Three electrons on a sphere around a monopole

Three electrons move on a continuous sphere of radius R = 1 bohr, pierced evenly by four flux quanta (all Landau levels, no Zeeman term). In units of R and ħ²/mR², and with kinetic momenta π, H = Σ½πᵢ² + ΣV over three pairs, with V = 1/r along the chord r. E is the lowest level with S = 1/2, L = 4.

Bounds are rounded outwards (lower ones down, upper ones up). Gaps come from the printed numbers.

Shells l = 2, 3, 4, 5, … have energies 1, 4, 8, 13, … This symmetry first occurs in the configuration (2)³, and has 1, 4, 5, 5, 2, 10, 4, … multiplets at kinetic energies 3, 6, 9, 10, 12, 13, 15, … So r ≤ 2 gives E ≥ 3 + 3 × 0.5 = 4.5.

In Legendre polynomials 1/r = ΣPₖ and r = 4/3 − (4/5)P₁ − (4/21)P₂ − (4/45)P₃ − (4/77)P₄ − … By exchange symmetry and angular momentum J, that state and the first of some other symmetries have these numbers of pairs.
pair | J | ⟨1/r⟩ = ⟨P₀⟩ + ⟨P₁⟩ + … | ⟨r⟩ | S = 1/2, L = 4 | S = 3/2, L = 3 | S = 1/2, L = 3 | S = 1/2, L = 5
(2)², antisymmetric | 1 | 1 − 5/9 + 1/7 + 0 − 1/189 = 110/189 | 520/297 | 0 | 3/5 | 6/5 | 0
(2)², antisymmetric | 3 | 1 + 0 − 8/49 − 5/196 − 1/1764 = 715/882 | 2210/1617 | 3/2 | 12/5 | 3/10 | 3/2
(2)², symmetric | 2 | 1 − 1/3 − 3/49 + 2/49 + 1/441 = 286/441 | 2600/1617 | 5/7 | 0 | 3/7 | 0
(2)², symmetric | 4 | 1 + 4/9 + 4/49 + 1/196 + 1/15876 ≈ 1.5312 | 0.96177 | 11/14 | 0 | 15/14 | 3/2
For S = 1/2, L = 4, first order is 3 + 1 × (1.2160 + 0.4632 + 1.2031), so E ≤ 5.883. Bazley's V ≥ Π(ΠV⁻¹Π)⁻¹Π, with Π projecting on this configuration, puts 1/⟨r⟩ for ⟨1/r⟩, giving 3 + 1 × (1.0975 + 0.4442 + 0.8169) ≈ 5.359. The untouched levels start at 6, so E ≥ 5.358.

Projecting V + c on all products under a kinetic cut leaves the others above cut − 3c. For example 1/(V + 11.4) ≈ 0.0811 − 0.00542P₁ − 0.00463P₂ − 0.00405P₃ − … Against Rayleigh–Ritz there, relative to the Coulomb shift 2.67:
cut | multiplets | c | lower | upper | gap | time
9 | 5 | 1.1 | 5.556 | 5.713 | 5.9% | 20 ms
13 | 17 | 2.4 | 5.605 | 5.688 | 3.1% | 40 ms
20 | 53 | 4.7 | 5.630 | 5.672 | 1.6% | 0.16 s
28 | 114 | 7.4 | 5.639 | 5.669 | 1.1% | 0.39 s
40 | 234 | 11.4 | 5.645 | 5.666 | 0.79% | 2.1 s
At the last cut c = 0 would give 5.622. Altogether 5.645 ≤ E ≤ 5.666. In the trial state's main configurations, the projected (and trial) state has weight 0.959 (0.954) in (2)³, 0.037 (0.041) in (2)²(3) and 0.003 (0.003) in (2)(3)², and its pairs average P₁ ≈ −0.048 (−0.050), P₂ ≈ −0.101 (−0.104) and P₃ ≈ −0.009 (−0.011).

The same method encloses those other symmetries' lowest levels.
symmetry | first in | first order | lowest level | against E
S = 3/2, L = 3 | (2)³ | 3 + 1 × (0.3492 + 1.9456) ≈ 5.295 | [5.25083, 5.25181] | 0.39319 to 0.41517 below
S = 1/2, L = 3 | (2)³ | 3 + 1 × (0.6984 + 0.2432 + 0.2779 + 1.6406) ≈ 5.860 | [5.598, 5.638] | 0.007 to 0.068 below
S = 1/2, L = 5 | (2)³ | 3 + 1 × (1.2160 + 2.2968) ≈ 6.513 | [6.094, 6.143] | 0.428 to 0.498 above